From density inequalities to an energy bound: Zr³²⁺

Zr³²⁺ (oxygen-like zirconium) has 8 electrons and a fixed nucleus, with H = Σᵢ(−½∇ᵢ² − 40/rᵢ) + W (continuum, nonrelativistic, atomic units), where W sums 1/rᵢⱼ over 28 pairs. A state with density ρ has kinetic energy T ≥ K∫ρ^(5/3) with K = 2.235 (Lieb–Thirring, with Frank, Hundertmark, Jex and Nam's constant), and ⟨W⟩ ≥ D(ρ) − C∫ρ^(4/3) with C = 1.68 (Lieb–Oxford), where D is the Hartree energy. Use them to bound Zr³²⁺'s lowest energy E.

Bounds are rounded outwards (lower ones down, upper ones up). Gaps and percentages come from the printed numbers.

The Hartree–Fock determinant 1s² 2s² 2p⁴ ³P gives E ≤ −2581.2. It has T = 2581.3 against K∫ρ^(5/3) = 1806.1, and a repulsion 53.8 below its Hartree energy against the allowance C∫ρ^(4/3) = 109.7 (ρ spherically averaged). So Lieb–Thirring gives away 775.2, or 30% of T, and Lieb–Oxford 55.9.

Without W, Lieb–Thirring gives E ≥ −1.471 × 40² × 8^(1/3) ≥ −4708, where the exact shells give −40²(2/2 + 6/8) ≥ −2800.0. To keep W, use D(ρ) ≥ ∫Vρ − D(σ), which drops D(ρ − σ) ≥ 0. Here σ is a sum of Gaussians of charges q and radii a, with the potential V = Σq erf(r/a)/r. Then E ≥ 8μ − D(σ) + ∫min[Kρ^(5/3) − Cρ^(4/3) − (40/r − V + μ)ρ], minimized over ρ at each point. With (q, a) = (0.07, 0.0024), (0.45, 0.011), (1.79, 0.034), (5.69, 0.091) and μ = −150, E ≥ −4481. That is still 1681 below the bare shells.

Instead, apply Lieb–Thirring only to a share ε of T, just to tame the concave term, and keep the rest exact. As f(ρ) = εKρ^(5/3) − Cρ^(4/3) ≥ −C²ρ/(4εK), that costs about εT + 8C²/(4εK) = 2581.3ε + 2.53/ε, which suggests ε ≈ 0.031. The full bound is best at ε = 0.031, which leaves 8 electrons in h = −0.4845∇² − 40/r + V − C²/(0.124K), a shift of about 10.2. Then (q, a) = (0.53, 0.016), (1.24, 0.034), (6.14, 0.12) gives D(σ) ≤ 269.33 (the unrounded sum of self-energies near 7.00, 18.0, 125 and cross terms near 19.7, 30.3, 68.9) and, per electron, the lower bounds 1s² −732.52, 2s² −163.33, 2p⁴ −157.31, so E ≥ −2420.94 − 269.33 ≥ −2690.3.

A better line under f is a tangent to its convex envelope g, taken at the local value of σ: f(ρ) ≥ g(σ) + g′(σ)(ρ − σ). For ε = 0.039, g = f above ρ = (C/(2εK))³ = 895, where the determinant has about 1.9 electrons. Now h = −0.4805∇² − 40/r + V + g′(σ), with (q, a) = (0.04, 0.0076), (0.57, 0.018), (1.19, 0.035), (6.13, 0.12). The tables give its terms at a few radii (adding V's parts as rounded), and then its filled levels beside the unscreened ones.

r | σ | V | g′(σ)
0.02 | 9340 | 2 + 25 + 35 + 57 = 119 | 17.3
0.05 | 1190 | 0.8 + 11.4 + 22.8 + 54.5 = 89.5 | −7.42
0.1 | 320 | 0.4 + 5.7 + 11.9 + 46.7 = 64.7 | −8.09
0.2 | 39.6 | 0.2 + 2.8 + 5.9 + 30.1 = 39.0 | −8.09

subshell | electrons | −40²/(1.922n²) | determinant's orbital energy | level ≥
1s | 2 | −832 | −726 | −721.69
2s | 2 | −208 | −157 | −161.18
2p | 4 | −208 | −151 | −156.20

With D(σ) ≤ 271.26 (the unrounded sum of self-energies near 0.0840, 7.20, 16.1, 125 and cross terms near 1.32, 1.50, 2.30, 19.4, 32.5, 65.8) and ∫[σg′(σ) − g(σ)] ≤ 18.42, E ≥ −2390.54 − 271.26 − 18.42 ≥ −2680.3. Other shares, with σ refitted, give:

ε | constant shift: E ≥ | tangent: E ≥ | gain
0.01 | −2806.1 | −2806.1 | none
0.02 | −2705.8 | −2704.8 | 1.0
0.08 | −2779.3 | −2704.3 | 75.0
0.2 | −3172.5 | −2809.1 | 363.4

Evaluating each step in the determinant splits the gap (uncertified):

step | constant, ε = 0.031 | tangent, ε = 0.039
Lieb–Oxford | 55.9 | 55.9
Lieb–Thirring on εT | 24.0 | 30.2
replacing f by a line | 27.7 | 11.7
D(ρ − σ) | 0.1 | 0.1
the rest (orbital relaxation, mesh and rounding) | 1.4 | 1.2

The pointwise, constant and tangent bounds miss the determinant by 74%, 4.2% and 3.8% of its energy. In the last, Lieb–Oxford causes 56% of the gap. The bound −2680.3 closes 55% of the bare shells' gap. Onsager's smearing, which needs no share of T, gives the best bound, E ≥ −2623.5. The pointwise, constant and tangent bounds took 0.4, 1 and 4 seconds, but the constant one started from the σ of Onsager's bound, which took 2.